A ground-state bootstrap for a spin-½ chain with XXZ, ZXX, X and Z terms

Each site n ∈ ℤ has a spin ½, with Pauli matrices Xₙ, Yₙ, Zₙ, and

H = Σₙ [−XₙXₙ₊₁Zₙ₊₂ − ZₙXₙ₊₁Xₙ₊₂ − 2 Xₙ − Zₙ].

Without a trial state, bound ⟨ZₙXₙ₊₁Xₙ₊₂⟩ and the energy per site, e, in every translation-invariant ground state.

Bounds are rounded outwards (lower ones down, upper ones up). Widths and percentages come from the printed bounds.

A ground state is stationary and no local operator A can lower its energy, so ⟨[H, A]⟩ = 0 and ⟨A†[H, A]⟩ ≥ 0. Here

[H, Xₙ] = 2i(−Yₙ − Xₙ₋₂Xₙ₋₁Yₙ − YₙXₙ₊₁Xₙ₊₂),
[H, Yₙ] = 2i(Xₙ − 2Zₙ + Xₙ₋₂Xₙ₋₁Xₙ − Zₙ₋₂Xₙ₋₁Zₙ − Xₙ₋₁ZₙZₙ₊₁ − Zₙ₋₁ZₙXₙ₊₁ + XₙXₙ₊₁Xₙ₊₂ − ZₙXₙ₊₁Zₙ₊₂),
[H, Zₙ] = 2i(2Yₙ + Zₙ₋₂Xₙ₋₁Yₙ + Xₙ₋₁YₙZₙ₊₁ + Zₙ₋₁YₙXₙ₊₁ + YₙXₙ₊₁Zₙ₊₂).

A semidefinite program over locally translation-invariant density matrices on four spins gives only ⟨ZₙXₙ₊₁Xₙ₊₂⟩ ≥ −0.708. Each line adds one equation, or the real part of one inequality, rescaled and with its strings translated to the origin. It was picked for its gain and brevity, from up to 12 violated ones tried at that step. Its value at the previous optimum and the program's new bound follow.
- A = Y₁ + iZ₁: ⟨4X₁ + Z₁ − 2X₁Z₂ − 2Z₁X₂ − 2X₁Z₃ − 2Z₁X₃ + 5X₁X₂Z₃ + 5Z₁X₂X₃⟩ ≥ 4 (was −3.54), and now ⟨ZₙXₙ₊₁Xₙ₊₂⟩ ≥ −0.245.
- A = Y₁Y₂ + iZ₁Y₂: ⟨8X₁ + 3Z₁ − 4X₁X₂ − 2X₁Z₂ − 2Z₁X₂ + 3X₁X₂Z₃ + 5Z₁X₂X₃ − 2X₁X₂X₃Z₄ − 2X₁Z₂X₃X₄⟩ ≥ 4 (was 1.81), and now ⟨ZₙXₙ₊₁Xₙ₊₂⟩ ≥ −0.133.
- A = Z₁Y₂: ⟨2Y₁Y₂ − 2Z₁Z₂ + Z₁X₂X₃X₄ + Z₁X₂Y₃Y₄ − Z₁Z₂X₃Z₄⟩ = 0 (was −0.49), and now ⟨ZₙXₙ₊₁Xₙ₊₂⟩ ≥ −0.126.
- A = Y₁X₂: ⟨X₁X₂ − Y₁Y₂ − 2Z₁X₂ − Z₁Z₂ + X₁X₃ − Z₁Z₃ + X₁X₂X₃X₄ − Y₁Y₂X₃X₄ − Z₁X₂Z₃X₄⟩ = 0 (was 0.45), and now ⟨ZₙXₙ₊₁Xₙ₊₂⟩ ≥ −0.117.

Starting afresh from e ≤ 3.125:
- A = 2Y₁Y₂ + iZ₁Y₂: ⟨20X₁ + 9Z₁ − 8X₁X₂ − 4X₁Z₂ − 4Z₁X₂ + 9X₁X₂Z₃ + 11Z₁X₂X₃ − 4X₁X₂X₃Z₄ − 4X₁Z₂X₃X₄⟩ ≥ 8 (was −42.86), and now e ≤ 0.147.
- A = 2Y₂ + iZ₂ + X₁Y₂: ⟨4X₁ + Z₁ + 4X₁X₂ + 2X₁Z₂ − 2Z₁X₂ + 9X₁X₂Z₃ + 8Z₁X₂X₃ − X₁X₃Z₄ + 2X₁X₂X₃Z₄ + 2X₁Z₂X₃X₄⟩ ≥ 4 (was −4.18), and now e ≤ −0.085.
- A = X₁Z₂ + 2Y₁Y₂ − Z₁Z₂: ⟨43X₁ + 19Z₁ + 13X₁X₂Z₃ + X₁Z₂Z₃ + 11Z₁X₂X₃ − Z₁Z₂X₃ + 4X₁X₂X₄ + 4Z₁X₂X₄ + 4X₁X₃Z₄ + 4Z₁X₃Z₄⟩ ≥ 0 (was −5.99), and now e ≤ −0.195.
The short conditions tried left ⟨ZₙXₙ₊₁Xₙ₊₂⟩ ≤ 0.708 almost or wholly unchanged.

The state may be averaged over complex conjugation and over the Pauli strings that commute with H, which settles many equations. With the remaining ones that fit the window (for single strings A within it), and the inequalities of all A on k adjacent spins, the bounds are as follows. Widths are those of e, relative to the estimate |e| ≈ 3.06037 from the trial state below.

spins | k | equations | ⟨ZₙXₙ₊₁Xₙ₊₂⟩ | e | width / |e| | time
3 | 1 | 1 | −0.353 to 1 | −3.234 to 0.081 | 108% | 0.06 s
4 | 2 | 5 | 0.376 to 0.631 | −3.125 to −1.368 | 57% | 0.1 s
5 | 3 | 22 | 0.420 to 0.452 | −3.06888 to −2.981 | 2.9% | 2 s
6 | 3 | 94 | 0.433 to 0.445 | −3.063 to −3.016 | 1.5% | 31 s

A matrix-product state of bond dimension 16 has ⟨ZₙXₙ₊₁Xₙ₊₂⟩ = 0.4419 and proves e ≤ −3.06037. On five spins:

conditions | ⟨ZₙXₙ₊₁Xₙ₊₂⟩
equations only | −0.533 to 0.533
equations, k = 1 | 0.117 to 0.532
equations, k = 2 | 0.398 to 0.454
equations, k = 3 | 0.420 to 0.452
e ≤ −3.06037 only | 0.430 to 0.470
equations, k = 3, e ≤ −3.06037 | 0.441 to 0.452

The interval from commutators, of width 0.032, is 1.3 times narrower than the one from the trial energy, of width 0.040. On five spins positivity alone gives e ≥ −3.06911, and commutators raise that to −3.06888, closing about 3% of its gap to −3.06037. Without a trial state, the best bounds are 0.433 ≤ ⟨ZₙXₙ₊₁Xₙ₊₂⟩ ≤ 0.445 and −3.063 ≤ e ≤ −3.016. They come from the first table's row for six spins. The programs' certificates are not printed.